The spin of five strongly repelling electrons on a nine-dot piece of the triangular lattice

The dots, with one orbital each, lie on a triangular grid:

 1   2   3   4
   5   6       7
         8   9

The 12 nearest-neighbour bonds are 1–2–3–4, 5–6, 8–9, 1–5, 2–5, 2–6, 3–6, 4–7, 6–8 and 7–9. The Hamiltonian is H = −t Σ hᵢⱼ + U Σ nᵢ↑nᵢ↓, where hᵢⱼ = Σσ (c†ᵢσ cⱼσ + h.c.) hops along a bond. Here t = −1, so energies are in units of |t|.

This finite Hubbard model holds five electrons, and E(S) is its lowest energy with total spin S. Which spin does the ground state have at large U, and from which U on can that be proved?

Each U that suffices for the proof is rounded up, as are bounds marked ≤, and any U up to which a trial state wins is rounded down. Ratios and percentages come from the printed numbers.

The one-electron levels are −2.13806, −1.66995, −1.34714, −0.75760, −0.58809, 0.68848, 1.04065, 1.69168 and 3.08004. The fully polarized state fills the lowest five, for an energy of −6.5008 at any U. Let T be the hopping, P project on states with no doubly occupied dot, and Q = 1 − P. At U = ∞ only PTP is left.

S | multiplets in P | in Q | lowest of T | lowest of PTP
1/2 | 630 | 1260 | −8.9632 | −6.3989
3/2 | 504 | 504 | −8.0508 | −6.4500
5/2 | 126 | 0 | −6.5008 | −6.5008

The sextet wins at U = ∞, and since that state feels no repulsion, its energy E* ≈ −6.5008 is an upper bound at every U. For another spin, let γ be the height of PTP above E*, and κ the depth of T below E*, so that Q(H − E*)Q ≥ U − κ. With B = QTP, the Schur complement shows that this spin lies above E* once U > κ + ‖B(PTP − E*)⁻¹B†‖, and more crudely once U > κ + ‖B‖²/γ. For S = 1/2 the crude value is about 2.4624 + 21.41/0.1019. Keeping all of QHQ gives the exact U at which the spin passes E*. Each value is rounded up and verified (5.3 s in all), and covers every larger U.

S | κ | γ | ‖B‖² | U that suffices: crude | with the resolvent | with all of QHQ
1/2 | 2.4624 | 0.1019 | 21.41 | 213 | 34 | 29
3/2 | 1.5500 | 0.0508 | 14.54 | 288 | 33.2 | 29

So the ground state is a sextet for every U ≥ 29. The crude test asks for 9.9 times that, and the resolvent for 1.17 times. Trial states show where full polarization fails. Moving the top electron to the lowest orbital with its spin reversed gains 1.5500, and costs U times the double occupancy Σ⟨nᵢ↑⟩⟨nᵢ↓⟩ = 0.4303×0.0151 + 0.5718×0.0026 + 0.3802×0.1721 + 0.4860×0.1152 + 0.3625×0.0983 + 0.4316×0.2466 + 0.4369×0.0966 + 0.4871×0.1477 + 0.4136×0.1057 ≈ 0.429. A Gutzwiller factor g on the doubly occupied amplitudes trades one for the other.

g | ⟨T⟩ − E* ≤ | double occupancy ≤ | beats E* for U <
1 | −1.5499 | 0.42938 | 3.60
0.7 | −1.3930 | 0.26939 | 5.17
0.5 | −1.0478 | 0.15834 | 6.61
0.3 | −0.4549 | 0.06343 | 7.17
0.2 | −0.0674 | 0.02922 | 2.30
0.1 | 0.3684 | 0.00747 | never

The best state with one reversed spin beats E* up to U = 28.9. The threshold for full polarization therefore lies between 28.9 and 29. The table's best Gutzwiller state gets to 25% of the latter. Uncertified values of E(S) − E*, for the spins that depend on U, are:

U | S = 1/2 | S = 3/2
1 | −1.858 | −1.175
2 | −1.422 | −0.897
5 | −0.707 | −0.434
10 | −0.278 | −0.157
20 | −0.053 | −0.027
50 | 0.044 | 0.022
100 | 0.073 | 0.037

Other electron numbers N < 9 go the same way, where no spin has over 2600 multiplets.

N | E* | other S | κ | γ | ‖B‖² | U with the resolvent | with all of QHQ
2 | −3.8176 (S = 0) | 1 | −0.0096 | 0.0096 | 0.00 | 0 | 0
3 | −5.2443 (S = 1/2) | 3/2 | −0.0892 | 0.0892 | 0.00 | 0 | 0
4 | −6.1146 (S = 1) | 0 | 1.5014 | 0.2185 | 20.43 | 20.7 | 16.2
4 | the same | 2 | −0.2019 | 0.2019 | 0.00 | 0 | 0